Spin-3/2 Ising model on the bcc lattice, with J₁, J₂, h and D

The infinite bcc lattice consists of the integer points (x, y, z) with all three coordinates even or all odd, with metric R² = x² + y² + z². Each site has a doubled spin S = ±1 or ±3, and H = Σ J SᵢSⱼ + Σ D Sᵢ² − Σ h Sᵢ, counting each pair once, with couplings labelled by symmetry class.

class | R² | example | pairs per site
1 | 3 | (0,0,0) to (1,1,1) | 4
2 | 4 | (0,0,0) to (2,0,0) | 3

Bound the ground-state energy per site, E₀, for (J₁, J₂, h, D) = (3, 1, 37, 5), (3, 2, 101, 3), (4, 3, 13, 9), (3, 1, 72, 7), (3, 2, 80, 7), (3, 2, 39, −2) and (2, 1, 31, 1).

With spatial averages M = ⟨S⟩, Q = ⟨S²⟩ and C = ⟨SᵢSⱼ⟩, the energy per site is E = 4J₁C₁ + 3J₂C₂ − hM + DQ. An inequality that holds in every state of a small cluster can be averaged over all the cluster's symmetry images. That makes it a linear constraint on these moments in any configuration, periodic or not. Below, a, b, c, … are the values on a cluster's sites, in order, and brackets give the classes of their pairs. Each step adds a constraint that the last optimum violates, and minimizes E again. The steps were picked from a wider search, with the final certificate known.

For (3, 1, 37, 5), E = −37M + 5Q + 12C₁ + 3C₂. Term by term, E ≥ −241 at the moments (M, Q, C₁, C₂) = (3, 1, −9, −9).
On the site a (0,0,0), ⟨(a−2)²⟩ = 4 − 4M + Q ≥ 1, as the sum is odd, so L₁ = 3 − 4M + Q ≥ 0. It was −8 at the last optimum; now linear programming gives E ≥ −201 at (3, 9, −9, −9).
On (0,0,0), (1,1,1) [in class 1], (a+b−1)² ≥ 1 gives L₂ = −2M + Q + C₁ ≥ 0. It was −6; now E ≥ −129 at (3, 9, −3, −9).
On (0,0,0), (2,0,0) [in class 2], (a+b−3)² ≥ 1 gives L₃ = 4 − 6M + Q + C₂ ≥ 0. It was −14; now E ≥ −296/3 at (2/3, 9, −23/3, −9).
On the sites of L₃, (a+b−1)² ≥ 1 gives L₄ = −2M + Q + C₂ ≥ 0. It was −4/3; now E ≥ −97 at (1, 9, −7, −7).
On the sites of L₂, −3a − 3b + ab ≥ −9 in all 4² states, so L₅ = 9 − 6M + C₁ ≥ 0. It was −4; now E ≥ −90 at (0, 9, −9, −9).
On the tetrahedron a (0,0,0), b (2,0,0), c (1,−1,1), d (1,1,1) [ac, ad, bc, bd in class 1; ab, cd in 2], ⟨(a+b+c+d−1)²⟩ = 1 − 8M + 4Q + 8C₁ + 4C₂ ≥ 1, so L₆ = −2M + Q + 2C₁ + C₂ ≥ 0. It was −18; now E ≥ −321/8 at (11/8, 7/2, −3/4, 3/4).
On the sites of L₆, ⟨(a+b+c+d−3)²⟩ = 9 − 24M + 4Q + 8C₁ + 4C₂ ≥ 1, so L₇ = 2 − 6M + Q + 2C₁ + C₂ ≥ 0. It was −7/2; now E ≥ −75/2 at (1/2, 7, −6, 6).
The certificate is E + 75/2 = 2L₂ + 4L₅ + (9/4)L₆ + (3/4)L₇, in which no term is negative. From above, a search of periodic cells suggests S = −3 where x + y + z ≡ 0 mod 4; S = −1 for 2; otherwise S = +3 (4-site cell). Per cell SᵢSⱼ sums to −96 over 16 and 72 over 12 pairs, which matches the optimum, so E₀ = −75/2.
Relative to the ordering energy (a uniformly random configuration’s energy minus this one’s), 25 + 75/2 = 125/2, the gap went 326%, 262%, 146%, 98%, 95%, 84%, 4.2%, 0, and dropping one constraint reopens it to 9.6% (L₂), 22% (L₅), 7.2% (L₆) or 4.2% (L₇). For general couplings the multipliers are D − 3J₂ on L₂, 4J₁ − 3J₂ − D on L₅, (24J₁ − 6J₂ − h − 4D)/4 on L₆ and (18J₂ + h + 4D − 24J₁)/4 on L₇. Varying h alone, the proof holds for 34 ≤ h ≤ 46. Below 34 the structure is beaten by S = −3 where x ≡ 0 mod 2; otherwise S = +3 (2-site cell), with moments (0, 9, −9, 9). Above 46 it is beaten by S = +3 where x ≡ 0 mod 2; otherwise S = −1 (2-site cell), with moments (1, 5, −3, 5).

For (3, 2, 101, 3), E = −101M + 3Q + 12C₁ + 6C₂. With L₁ to L₇, E ≥ −442/3 at (5/3, 9, 1, −3).
On the sites of L₃, −3a − 3b + ab ≥ −9 in all 4² states, so L₈ = 9 − 6M + C₂ ≥ 0. It was −4; now E ≥ −406/3 at (5/3, 5, 1, 1).
On the sites of L₆, ⟨(a+b+c+d−7)²⟩ = 49 − 56M + 4Q + 8C₁ + 4C₂ ≥ 1, so L₉ = 12 − 14M + Q + 2C₁ + C₂ ≥ 0. It was −10/3; now E ≥ −513/4 at (9/4, 6, 9/2, 9/2).
On the sites of L₆, ⟨(a+b+c+d−9)²⟩ = 81 − 72M + 4Q + 8C₁ + 4C₂ ≥ 1, so L₁₀ = 20 − 18M + Q + 2C₁ + C₂ ≥ 0. It was −1; now E ≥ −127 at (2, 7, 3, 3).
The certificate is E + 127 = 6L₅ + 3L₈ + (7/4)L₉ + (5/4)L₁₀. Take S = −1 where x + y + z ≡ 0 mod 4; otherwise S = +3 (4-site cell). Per cell SᵢSⱼ sums to 48 over 16 and 36 over 12 pairs, which matches the optimum, so E₀ = −127.
Relative to the ordering energy, 15 + 127 = 142, the gap went 14%, 5.9%, 0.88%, 0, and dropping one constraint reopens it to 4.2% (L₅), 4.2% (L₈), 2.5% (L₉) or 0.88% (L₁₀). As C₁ = 3 + L₅ + (3/2)L₉ − (3/2)L₁₀, any configuration within ε of E₀ has 3 − (6/5)ε ≤ C₁ ≤ 3 + (6/7)ε.

For (4, 3, 13, 9), E = −13M + 9Q + 16C₁ + 9C₂. With L₁ to L₁₀, E ≥ −15 at (−3, 1, 0, −7).
On the sites of L₃, (a+b+1)² ≥ 1 gives L₁₁ = 2M + Q + C₂ ≥ 0. It was −12; now E ≥ −3 at (−3, 1, −6, 5).
On the sites of L₂, (a+b+1)² ≥ 1 gives L₁₂ = 2M + Q + C₁ ≥ 0. It was −11; now E ≥ −9/4 at (−9/4, 9, −9/2, −9/2).
On the sites of L₆, ⟨(a+b+c+d+1)²⟩ = 1 + 8M + 4Q + 8C₁ + 4C₂ ≥ 1, so L₁₃ = 2M + Q + 2C₁ + C₂ ≥ 0. It was −9; now E ≥ 0 at (0, 1, 0, −1).
The certificate is E = (31/4)L₆ + L₁₁ + (1/4)L₁₃. Take S = −1 where x + y + z ≡ 0, 1 mod 4; otherwise S = +1 (4-site cell). Per cell SᵢSⱼ sums to 0 over 16 and −12 over 12 pairs, which matches the optimum, so E₀ = 0.
Relative to the ordering energy, 45, the gap went 33%, 6.7%, 5.0%, 0, and dropping one constraint reopens it to 15% (L₆) or 5.0% (L₁₃). Dropping just L₁₁ costs nothing. The simpler choice of S = −3 where x ≡ 0 mod 2; otherwise S = +3 (2-site cell) has moments (0, 9, −9, 9), so the certificate's nonzero term is L₁₁ = 18, and it lies 18 above the lower bound.

For (3, 1, 72, 7), E = −72M + 7Q + 12C₁ + 3C₂. With L₁ to L₁₃, E ≥ −69 at (3/2, 3, 0, 6).
On the sites of L₂, (a+b−3)² ≥ 1 gives L₁₄ = 4 − 6M + Q + C₁ ≥ 0. It was −2; now E ≥ −125/2 at (5/4, 5, −3/2, 7/2).
On the sites of L₆, ⟨(a+b+c+d−5)²⟩ = 25 − 40M + 4Q + 8C₁ + 4C₂ ≥ 1, so L₁₅ = 6 − 10M + Q + 2C₁ + C₂ ≥ 0. It was −1; now E ≥ −61 at (3/2, 5, 0, 4).
The certificate is E + 61 = 2L₅ + (3/2)L₉ + 4L₁₄ + (3/2)L₁₅. Take S = −1 where x + y + z ≡ 0 mod 4; S = +1 for 2; otherwise S = +3 (4-site cell). Per cell SᵢSⱼ sums to 0 over 16 and 48 over 12 pairs, which matches the optimum, so E₀ = −61.
Relative to the ordering energy, 35 + 61 = 96, the gap went 8.3%, 1.6%, 0, and dropping one constraint reopens it to 8.3% (L₅), 1.6% (L₉), 8.3% (L₁₄) or 1.6% (L₁₅). For general couplings the multipliers are 4J₁ − 3J₂ − D on L₅, (6J₂ + h − 24J₁)/4 on L₉, D − 3J₂ on L₁₄ and (24J₁ + 6J₂ − h)/4 on L₁₅. Varying h alone, the proof holds for 66 ≤ h ≤ 78. Below 66 the structure is beaten by S = +3 where x ≡ 0 mod 2; otherwise S = −1 (2-site cell), with moments (1, 5, −3, 5). Above 78 it is beaten by S = +3 where x ≡ 0 mod 2; otherwise S = +1 (2-site cell), with moments (2, 5, 3, 5).

For (3, 2, 80, 7), E = −80M + 7Q + 12C₁ + 6C₂. With L₁ to L₁₅, E ≥ −63 at (3/2, 3, 2, 2).
The certificate is E + 63 = (1/2)L₃ + 4L₉ + L₁₄ + (3/2)L₁₅. Take S = +3 where x + y + z ≡ 0 mod 4; otherwise S = +1 (4-site cell). Per cell SᵢSⱼ sums to 32 over 16 and 24 over 12 pairs, which matches the optimum, so E₀ = −63.
Relative to the ordering energy, 35 + 63 = 98, dropping one constraint reopens the gap to 4.1% (L₉) or 1.5% (L₁₅). Dropping just L₃ or L₁₄ costs nothing. As M = 3/2 − (1/4)L₉ + (1/4)L₁₅, any configuration within ε of E₀ has 3/2 − (1/16)ε ≤ M ≤ 3/2 + (1/6)ε.

For (3, 2, 39, −2), E = −39M − 2Q + 12C₁ + 6C₂. With L₁ to L₁₅, E ≥ −87 at (1, 9, −3, 1).
On the tetrahedron a (0,0,0), b (2,0,0), c (1,−1,1), d (1,1,1), add these lines, whose means follow the arrows:
  −3(a + b + c + d) → −12M
  ac + ad + bc + bd → 4C₁
  ab + cd → 2C₂
Over 4⁴ states the least sum is −18, so L₁₆ = 9 − 6M + 2C₁ + C₂ ≥ 0. It was −2; now E ≥ −153/2 at (3/2, 9, 0, 0).
The certificate is E + 153/2 = (1/2)L₅ + (1/4)L₈ + (23/4)L₁₆ + 2(9 − Q). Take S = −3 where x + y + z ≡ 0 mod 4; otherwise S = +3 (4-site cell). Per cell SᵢSⱼ sums to 0 over 16 and 0 over 12 pairs, which matches the optimum, so E₀ = −153/2.
Relative to the ordering energy, −10 + 153/2 = 133/2, the gap went 16%, 0, and dropping one constraint reopens it to 16% (L₁₆). Dropping just L₅ or L₈ costs nothing. The simpler choice of S = −3 where x ≡ 0 mod 2; otherwise S = +3 (2-site cell) has moments (0, 9, −9, 9), so the certificate's nonzero term is L₈ = 18, and it lies (1/4)·18 = 9/2 above the lower bound.

For (2, 1, 31, 1), E = −31M + Q + 8C₁ + 3C₂. With L₁ to L₁₆, E ≥ −39 at (1, 7, −3, 3).
The certificate is E + 39 = 2L₅ + (3/4)L₇ + (1/4)L₁₅ + 2L₁₆. Take S = −3 where x + y + z ≡ 0 mod 4; S = +1 for 2; otherwise S = +3 (4-site cell). Per cell SᵢSⱼ sums to −48 over 16 and 36 over 12 pairs, which matches the optimum, so E₀ = −39.
Relative to the ordering energy, 5 + 39 = 44, dropping one constraint reopens the gap to 15% (L₅), 1.7% (L₇), 0.57% (L₁₅) or 9.1% (L₁₆). For general couplings the multipliers are 4J₁ − 6J₂ on L₅, (24J₁ − 18J₂ − h + 4D)/4 on L₇, (18J₂ + h − 24J₁)/4 on L₁₅ and 3J₂ − D on L₁₆. Varying h alone, the proof holds for 30 ≤ h ≤ 34. Below 30 the structure is beaten by S = −3 where x + y + z ≡ 0 mod 4; S = −1 for 2; otherwise S = +3 (4-site cell), with moments (1/2, 7, −6, 6). Above 34 it is beaten by S = −3 where x + y + z ≡ 0 mod 4; otherwise S = +3 (4-site cell), with moments (3/2, 9, 0, 0).

The searches whose results were kept took 0.5 s.